Lower bounds from smaller clusters, for charges (+2, −1, +2, −1, −1) of masses (5, 1.5, 1, 1, 1) in a plane

Five point charges move in a continuous plane, with H = Σ pᵢ²/2mᵢ + Σᵢ<ⱼ qᵢqⱼ/rᵢⱼ and ħ = 1. Particles 1 to 5 have charges +2, −1, +2, −1, −1 and masses 5, 1.5, 1, 1, 1. E is the bottom of the spectrum, at zero total momentum, with identical particles symmetric in space. Labels such as 12 name groups of particles. Bound E by splitting H.

Bounds are rounded outwards (lower ones down, upper ones up), with each ν in the sums over pairs rounded down. Gaps, and percentages of them, come from the printed numbers.

If H is split into pieces, E is at least the sum of their ground energies. An attraction −g/r with kinetic energy νk²/2, where the momentum k is conjugate to the separation, has the ground energy −2g²/ν. An isolated pair has ν = 1/mᵢ + 1/mⱼ:
attracting pairs | g | ν | energy alone
12 | 2 | 13/15 | −9.231
14, 15 | 2 | 1.2 | −20/3
23 | 2 | 5/3 | −4.8
34, 35 | 2 | 2 | −4

Drop the repulsions (13, 24, 25, 45) and divide each particle's kinetic energy equally among its attractions. Rounded down, the pairs get ν₁₂ = 0.4; ν₁₄ = ν₁₅ = 17/30; ν₂₃ = 2/3; ν₃₄ = ν₃₅ = 5/6, so E ≥ −2[4/0.4 + 2 × 4/(17/30) + 4/(2/3) + 2 × 4/(5/6)] ≥ −79.436. Better, particle 1 gives 0.48 to 12, 0.26 to 14 and 0.26 to 15; 2 gives 0.82 to 12 and 0.18 to 23; 3 gives 0.53 to 23, 0.24 to 34 and 0.23 to 35; 4 gives 0.59 to 14 and 0.41 to 34; 5 gives 0.59 to 15 and 0.41 to 35. Then ν₁₂ = 0.6426; ν₁₄ = ν₁₅ = 0.642; ν₂₃ = ν₃₄ = 0.65; ν₃₅ = 0.64, and E ≥ −2[4/0.6426 + 2 × 4/0.642 + 2 × 4/0.65 + 4/0.64] ≥ −74.487.

At zero total momentum p₁ can be eliminated, and any combination Σcₙpₙ with cⱼ − cᵢ = 1 (and c₁ = 0) is conjugate to the separation of i and j. A semidefinite program picks
k₁₂ = p₂ + 0.37p₃ + 0.2p₄ + 0.2p₅, ν₁₂ = 0.707
k₁₄ = 0.13p₂ + 0.28p₃ + p₄ + 0.14p₅, ν₁₄ = 0.871
k₁₅ = 0.13p₂ + 0.28p₃ + 0.14p₄ + p₅, ν₁₅ = 0.871
k₂₃ = −0.34p₂ + 0.66p₃ + 0.13p₄ + 0.13p₅, ν₂₃ = 0.952
k₃₄ = −0.08p₂ − 0.51p₃ + 0.49p₄ − 0.09p₅, ν₃₄ = 1.055
k₃₅ = −0.08p₂ − 0.51p₃ − 0.09p₄ + 0.49p₅, ν₃₅ = 1.055
To three decimals, Σνk² is 0.86p₂² + 1.197p₃² + 1.194p₄² + 1.194p₅² + 0.395p₂·p₃ + 0.389p₂·p₄ + 0.389p₂·p₅ + 0.394p₃·p₄ + 0.394p₃·p₅ + 0.39p₄·p₅, and twice the kinetic energy is 0.867p₂² + 1.2p₃² + 1.2p₄² + 1.2p₅² + 0.4p₂·p₃ + 0.4p₂·p₄ + 0.4p₂·p₅ + 0.4p₃·p₄ + 0.4p₃·p₅ + 0.4p₄·p₅. Unrounded, the latter minus the former is positive semidefinite. So E ≥ −2[4/0.707 + 2 × 4/0.871 + 4/0.952 + 2 × 4/1.055] ≥ −53.255.

A triple can also keep part of a repulsion. Each takes a positive part of the kinetic form, which fixes its three ν (rounded here, with their shares of the isolated values; the rest of each is spent in triples that lack that pair). Its energy is at least inf (hφ)/φ for its Hamiltonian h and any φ > 0 (Barta). Here log φ is a polynomial of 255 terms in compactified distances, and Bernstein expansions verify the infimum. With optimized shares:
124 (and likewise 125): potential −0.51/r₁₂ − 0.64/r₁₄ + 0.73/r₂₄, with ν₁₂ = 0.1998 (23%), ν₁₄ = 0.3092 (26%), ν₂₄ = 0.1316 (7.9%). Its pair 14 alone would have −2.649, and the triple is above −2.6959.
145: potential −0.44/r₁₄ − 0.44/r₁₅ + 0.57/r₄₅, with ν₁₄ = 0.2188 (18%), ν₁₅ = 0.2188 (18%), ν₄₅ = 0.0940 (4.7%). Its pair 14 alone would have −1.770, and the triple is above −1.7960.
123: potential −0.98/r₁₂ − 1.6/r₂₃ + 1.52/r₁₃, with ν₁₂ = 0.4436 (51%), ν₂₃ = 0.9979 (60%), ν₁₃ = 0.2159 (18%). Its pair 23 alone would have −5.131, and the triple is above −5.2151.
234 (and likewise 235): potential −0.2/r₂₃ − 0.26/r₃₄ + 0.27/r₂₄, with ν₂₃ = 0.1438 (8.6%), ν₃₄ = 0.2024 (10%), ν₂₄ = 0.0170 (1.0%). Its pair 34 alone would have −0.6680, and the triple is above −0.7056.
345: potential −0.36/r₃₄ − 0.36/r₃₅ + 0.43/r₄₅, with ν₃₄ = 0.2722 (14%), ν₃₅ = 0.2722 (14%), ν₄₅ = 0.0280 (1.4%). Its pair 34 alone would have −0.9522, and the triple is above −1.0705.
134 (and likewise 135): potential −0.92/r₁₄ − 1.38/r₃₄ + 1.24/r₁₃, with ν₁₄ = 0.6052 (50%), ν₃₄ = 1.0733 (54%), ν₁₃ = 0.1251 (10%). Its pair 34 alone would have −3.549, and the triple is above −3.8223.
So E ≥ −2 × 2.6959 − 1.7960 − 5.2151 − 2 × 0.7056 − 1.0705 − 2 × 3.8223 ≥ −22.530.

From above, 300 correlated Gaussians give E ≤ −17.403, in ball arithmetic. Relative to that energy:
pieces | E ≥ | gap | seconds
pairs, equal shares | −79.436 | 356% | –
pairs, tuned shares | −74.487 | 328% | –
pairs, mixed momenta | −53.255 | 206% | 0.04
triples | −22.530 | 29% | 420
Thus −22.530 ≤ E ≤ −17.403, from the row for triples. Triples close 86% of the gap that pairs leave.

The rest is uncertified. The triples' own trial energies add up to −22.204, so up to about 6.4% of their gap comes from bounding them, and the rest from the splitting. With the repulsions dropped, the best triples would give about −50.4. In the Gaussian state the repulsion is 8.40 (13), 5.90 (24, 25) and 2.48 (45), or 47% of the pairs' gap of 35.852. Each triple's mean in that state exceeds its bound. The last column is the loss, relative to |E|, of the best splitting without that triple and its copies.
triple | mean | excess, over all copies | loss without it
124 (×2) | −2.1236 | 1.1446 | 11%
145 | −1.2322 | 0.5638 | 1.4%
123 | −4.5862 | 0.6289 | 16%
234 (×2) | −0.1792 | 1.0528 | 1.9%
345 | −0.5043 | 0.5662 | 1.2%
134 (×2) | −3.2374 | 1.1698 | 40%

The relaxations' optimal ⟨1/r⟩, beside the Gaussian state's:
pairs | coupling | pairs' optimum | triples' optimum | Gaussians
12 | −2 | 11.3 | 6.5 | 7.49
13 | +4 | dropped | 2.0 | 2.10
14, 15 | −2 | 9.18 | 5.0 | 4.38
23 | −2 | 8.40 | 4.3 | 2.96
24, 25 | +1 | dropped | 1.7 | 2.95
34, 35 | −2 | 7.58 | 3.9 | 3.30
45 | +1 | dropped | 1.6 | 2.48